A one-dimensional cluster A₃BC with contact forces

The real line holds three bosons A of mass 4, one particle B of mass 4 and one particle C of mass 1. H = Σpᵢ²/2mᵢ + Σgᵢⱼδ(xᵢ − xⱼ) over ten pairs (ħ = 1), where g(AA) = −2, g(AB) = −3, g(AC) = −2 and g(BC) = −2. Is A₃BC stable, and where is the bottom E of its spectrum?

Decimal bounds, including those on the margin of stability, are rounded outwards (lower ones down, upper ones up). Percentages come from the printed bounds.

A pair of reduced mass μ has the cusp exp(−κ|x|), with κ = −μg: κ(AA) = 2 × 2 = 4, κ(AB) = 3 × 2 = 6, κ(AC) = 2 × 4/5 = 8/5 and κ(BC) = 2 × 4/5 = 8/5. So A₂ is bound at −½ × 4 × 2 = −4, AB is bound at −½ × 6 × 3 = −9, AC is bound at −½ × 8/5 × 2 = −8/5 and BC is bound at −½ × 8/5 × 2 = −8/5.

Hall–Post: the internal kinetic energy is the sum of the pairs' relative ones with weights (mᵢ + mⱼ)/17, and each weight divides that pair's energy. That gives E ≥ −3 × 4/(8/17) − 3 × 9/(8/17) − 3 × (8/5)/(5/17) − (8/5)/(5/17) = −20927/200 = −104.6350.

Barta: E is at least the least Hψ/ψ of any positive ψ. The product ψ of the ten cusps cancels every δ, and decays in each gap at the rate a = Σκ of the pairs spanning it. With vᵢ = −∂ᵢ ln ψ/mᵢ, the ten orderings up to reflection have
ordering | a | v | Hψ/ψ = −Σ½mv² | probability, rounded to sum to 1
AAABC | 78/5, 116/5, 114/5, 32/5 | −39/10, −19/10, 1/10, 41/10, 32/5 | −2294/25 | 0.1464
AAACB | 78/5, 116/5, 114/5, 98/5 | −39/10, −19/10, 1/10, 16/5, 49/10 | −454/5 | 0.0478
AABAC | 78/5, 116/5, 94/5, 32/5 | −39/10, −19/10, 11/10, 31/10, 32/5 | −1994/25 | 0.1775
AABCA | 78/5, 116/5, 94/5, 78/5 | −39/10, −19/10, 11/10, 16/5, 39/10 | −378/5 | 0.0728
AACAB | 78/5, 116/5, 116/5, 98/5 | −39/10, −19/10, 0, 9/10, 49/10 | −2182/25 | 0.0470
AACBA | 78/5, 116/5, 116/5, 78/5 | −39/10, −19/10, 0, 19/10, 39/10 | −1882/25 | 0.0590
ABAAC | 78/5, 116/5, 94/5, 32/5 | −39/10, −19/10, 11/10, 31/10, 32/5 | −1994/25 | 0.1775
ABACA | 78/5, 116/5, 94/5, 78/5 | −39/10, −19/10, 11/10, 16/5, 39/10 | −378/5 | 0.0728
ACAAB | 78/5, 94/5, 116/5, 98/5 | −39/10, −16/5, −11/10, 9/10, 49/10 | −438/5 | 0.0579
BAAAC | 98/5, 116/5, 94/5, 32/5 | −49/10, −9/10, 11/10, 31/10, 32/5 | −2294/25 | 0.1413
The least value, in AAABC and BAAAC, proves E ≥ −2294/25 = −91.7600. The probabilities go as 1/Πa, and averaging with their unrounded values gives E ≤ −83.6765.

The v need not be a gradient. Squaring ∂ᵢ + mᵢvᵢ proves E ≥ −max Σ½mv² whenever the separation speeds of two neighbours, before and after their exchange, add up to at least −2g: 4 for AA, 6 for AB, 4 for AC and 4 for BC. The optimum rounds to this, with v reversed and negated in mirror images.
ordering | v | Σ½mv²
AAABC | −3.79, −1.79, 0.21, 3.85, 6.16 | 83.8424
AAACB | −3.81, −1.81, 0.19, 2.99, 4.68 | 83.93145
AABAC | −3.98, −1.98, 1.01, 3.37, 6.29 | 84.05765
AABCA | −4.04, −2.04, 1.07, 3.14, 4.22 | 83.8028
AACAB | −3.9, −1.9, −0.05, 1.15, 4.67 | 83.90405
AACBA | −4.03, −2.03, −0.12, 1.81, 4.29 | 84.0912
ABAAC | −4.15, −1.81, 1.2, 3.2, 6.24 | 83.826
ABACA | −4.22, −1.8, 1.09, 3.18, 4.14 | 83.8084
ACAAB | −4, −3.08, −0.93, 1.07, 4.65 | 84.0078
BAAAC | −4.63, −0.97, 1.03, 3.03, 6.11 | 83.90525
In AABAC, for instance, AA has 2 × 2 = 4, AB has 2.99 + 3.01 = 6 with ABAAC, BA has 2.36 + 3.64 = 6 with AAABC and AC has 2.92 + 1.08 = 4 with AABCA. Hence E ≥ −84.0912.

For an upper bound, let the rate in a gap depend freely on the two groups that it separates: a = 16 for A–A₂BC, 18.9 for B–A₃C, 6.2 for C–A₃B, 23.3 for A₂–ABC, 23.3 for AB–A₂C, 19.1 for AC–A₂B and 22.1 for BC–A₃.
ordering | probability | v | Σ½mv² | contacts Σga
AAABC | 0.1521 | −4, −1.825, 0.3, 3.975, 6.2 | 89.66 | −32 − 46.6 − 66.3 − 12.4 = −157.3
AAACB | 0.0499 | −4, −1.825, 0.3, 3.2, 4.725 | 88.61 | −32 − 46.6 − 44.2 − 37.8 = −160.6
AABAC | 0.1759 | −4, −1.825, 1.05, 3.225, 6.2 | 80.89 | −32 − 69.9 − 57.3 − 12.4 = −171.6
AABCA | 0.0682 | −4, −1.825, 1.05, 3.1, 4 | 77.67 | −32 − 69.9 − 38.2 − 32 = −172.1
AACAB | 0.0473 | −4, −1.825, 0, 1.1, 4.725 | 85.73 | −32 − 46.6 − 46.6 − 56.7 = −181.9
AACBA | 0.0559 | −4, −1.825, 0, 1.825, 4 | 77.32 | −32 − 46.6 − 46.6 − 48 = −173.2
ABAAC | 0.1759 | −4, −1.825, 1.05, 3.225, 6.2 | 80.89 | −48 − 69.9 − 38.2 − 12.4 = −168.5
ABACA | 0.0682 | −4, −1.825, 1.05, 3.1, 4 | 77.67 | −48 − 69.9 − 38.2 − 32 = −188.1
ACAAB | 0.0577 | −4, −3.1, −1.05, 1.1, 4.725 | 86.08 | −32 − 38.2 − 46.6 − 56.7 = −173.5
BAAAC | 0.1489 | −4.725, −1.1, 1.05, 3.225, 6.2 | 89.30 | −56.7 − 46.6 − 38.2 − 12.4 = −153.9
The unrounded entries give E ≤ −83.7898, and sums of 3, 8 and 24 such functions, with identical particles told apart and then symmetrized, give −83.8121, −83.8311 and −83.8360 (2.7 s).

Against E ≤ −83.8360, relative gaps are 25% for Hall–Post, 9.5% for Barta and 0.091% for the unrounded v, whose bound is −83.9122 (30 ms). Uncertified, the optimum's multipliers (and the trial state) give probability 0.173 (0.175) to AABAC, 0.172 (0.175) to ABAAC and 0.158 (0.154) to AAABC, the trial state's three likeliest orderings, while ⟨δ⟩ is 8.07 (8.13) for AA, 9.30 (9.26) for AB, 4.43 (4.43) for AC and 4.53 (4.51) for BC.

The same bound on the fragments gives thresholds of at least −63.4610 for C + A₃B, at least −40.8257 for A + A₂BC, at least −30.4296 for AC + A₂B, at least −27.2530 for B + A₃C, at least −18.7047 for A₂ + ABC, at least −18.3540 for AB + A₂C and −88/5 for BC + A₃. So A₃BC is stable, by at least 20.3750, or about 24% of |E|.